Five protons and six neutrons in the 0f7/2 shell with an attraction in J = 5 pairs alone: bounds on the lowest I = 3/2, T = 1/2 level

Five protons and six neutrons occupy one j = 7/2 orbit, a finite basis of 16 states. In MeV,
H = −n₅,
where n_J counts the pairs of angular momentum J = 0, …, 7 (isospin 1 for even J, 0 for odd). The lowest level thus has as many J = 5 pairs as its quantum numbers permit. Bound E, the lowest of the six levels with total spin I = 3/2 and isospin T = 1/2.

Bounds are rounded outwards (lower ones down, upper ones up). Gaps and percentages come from the printed numbers.

⟨H⟩ depends only on the mean n_J ≥ 0, so minimizing it under any conditions that every state obeys bounds E from below. There are 11·10/2 = 55 pairs, so E ≥ 55·(−1) = −55. Written as a sum over pairs, T² fixes Y = n₀ + n₂ + n₄ + n₆ at T(T + 1)/2 + 3·11·9/8 = 75/2. Likewise I² fixes X = 2 n₁ + 6 n₂ + 12 n₃ + 20 n₄ + 30 n₅ + 42 n₆ + 56 n₇ at I(I + 1) + 11·9·j(j + 1) = 15/4 + 6237/4 = 1563. These sum rules give −17.50, at n₄ = 537/22, n₅ = 35/2 and n₆ = 144/11.

The square of the rank-k multipole operator (k = 2, …, 7) can't be negative. Recoupled into pairs, it is G_k = 11 + 2 Σ R_k(J) n_J ≥ 0, with R_k(J) = −8(−1)^J{7/2 7/2 J; 7/2 7/2 k} (a 6j symbol). The isovector one (k ≥ 1) is G′_k = 33 + 2 (Σ_(J even) − 3 Σ_(J odd)) R_k(J) n_J ≥ 0. The five holes form pairs too. In a channel of w = 2J + 1 (singlet) or 3(2J + 1) (triplet) states, reordering the operators counts h_J = n_J + w(1 − 2·11/16) ≥ 0 of them, so n₀ ≥ 9/8, n₁ ≥ 9/8, n₂ ≥ 45/8, n₃ ≥ 21/8, n₄ ≥ 81/8, n₅ ≥ 33/8, n₆ ≥ 117/8 and n₇ ≥ 45/8. The SO(5) quasi-spin Casimir gives n₀ = [(11 − v)(11 − v)/4 + t(t + 1) − 3/4]/8 at seniority v and reduced isospin t. State counting allows (v, t) = (3, 3/2), (3, 1/2) and (5, 1/2), with n₀ = 19/8, 2 and 9/8, so n₀ ≤ 19/8.

Of these 22 inequalities the minimum violates eleven. Each step imposes the violated one that raises the bound most. Only the closest runners-up are named, and bounds come from the unrounded minima.
1. Imposing n₇ ≥ 45/8 gives E ≥ −11.88, at n₄ ≈ 31.06, n₅ = 95/8, n₆ = 567/88 and n₇ = 45/8. In its place, n₃ ≥ 21/8 would give −14.88, G′₄ (which was −17) would give −16.37 and n₁ ≥ 9/8 would give −16.38.
2. Imposing n₃ ≥ 21/8 gives E ≥ −9.25, at n₃ = 21/8, n₄ = 318/11, n₅ = 37/4, n₆ = 189/22 and n₇ = 45/8. In its place, G′₁ (which was −8.2) would give −10.72, n₁ ≥ 9/8 would give −10.75 and n₀ ≥ 9/8 would give no gain.
3. Imposing n₁ ≥ 9/8 gives E ≥ −8.13, at n₁ = 9/8, n₃ = 21/8, n₄ ≈ 27.48, n₅ = 65/8, n₆ = 441/44 and n₇ = 45/8. In its place, n₀ ≥ 9/8 would give no gain.
4. Imposing n₀ ≥ 9/8 gains nothing, but moves the minimum to n₀ = 9/8, n₁ = 9/8, n₃ = 21/8, n₄ ≈ 25.33, n₅ = 65/8, n₆ = 243/22 and n₇ = 45/8.
5. Imposing n₂ ≥ 45/8 gains nothing, but moves the minimum to n₀ = 9/8, n₁ = 9/8, n₂ = 45/8, n₃ = 21/8, n₄ = 129/8, n₅ = 65/8, n₆ = 117/8 and n₇ = 45/8.
6. G₂ = 11 + (210 n₀ + 170 n₁ + 98 n₂ + 10 n₃ − 70 n₄ − 110 n₅ − 70 n₆ + 98 n₇)/105 is −67/21 there. Imposing G₂ ≥ 0 gains nothing, but moves the minimum to n₀ = 9/8, n₁ = 9/8, n₂ = 160/21, n₃ = 21/8, n₄ ≈ 12.86, n₅ = 65/8, n₆ ≈ 15.89 and n₇ = 45/8.
Now all 22 hold, and n₂ ≥ 45/8 is no longer tight. The linear program's multipliers give a certificate, in which no term after the first is negative in this sector. Using Σ n_J = 55,
H = −8.125 + h₇ + h₃ + h₁ + (Y − 75/2) ≥ −8.125.
Leaving out one group at a time, the linear program falls to −9.74 without the hole pairs, and can spare seniority, the G′_k, the even-rank G_k or the odd-rank G_k.

Trial states in this sector bound E from above. One of greatest G₂, with n_J ≈ 1.86, 1.90, 7.91, 3.19, 11.73, 4.93, 16.00, 7.48, gives E ≤ −4.93. The best I = 3/2, T = 1/2 vector in 128 determinants (20 ms), with n_J ≈ 1.59, 1.13, 7.49, 3.02, 12.04, 7.58, 16.38, 5.78, gives E ≤ −7.57. The best vector's excess of 0.56 MeV over −8.13 comes from the certificate's terms (multiplier times value in the unrounded state), led by 1·0.394 for h₃ (70%) and 1·0.153 for h₇ (27%). The other 3% is rounding and smaller terms.

For O of the form a†a†a† (T1) or a†a†a (T2), the three-body terms of O†O + OO† ≥ 0 cancel, which leaves 37 matrix conditions on the n_J, of size ≤ 8. Another minimum of the linear program violates eleven, above all T2 at rank 11/2 and isospin 1/2. With all 37, a minimum (uncertified) has n_J ≈ 1.77, 1.13, 7.36, 2.75, 11.96, 8.00, 16.41, 5.63.
conditions | E ≥ | gap | time
sum rules | −17.50 | 447% | <1 ms
linear program | −8.13 | 25% | 2 ms
+ T1 | −8.13 | 25% | 20 ms
+ T2 | −8.01 | 20% | 40 ms
Gaps to the upper bound are shares of the 2.22 MeV of binding below −5.35, the mean energy of all T = 1/2 states. So −8.01 ≤ E ≤ −7.57 MeV, with the lower bound from the T2 row, whose own certificate isn't printed.

For 11 nucleons and I = 3/2, each isospin has its own value of Y, and so its own two lower bounds and upper bound:
T | levels | linear program | + T1, T2 | E ≤
1/2 | 6 | −8.13 | −8.01 | −7.57
3/2 | 4 | −6.63 | −6.63 | −5.83
5/2 | 1 | −4.13 | −4.13 | −4.12
This proves that T = 1/2 lies lowest, by at least 0.94 MeV.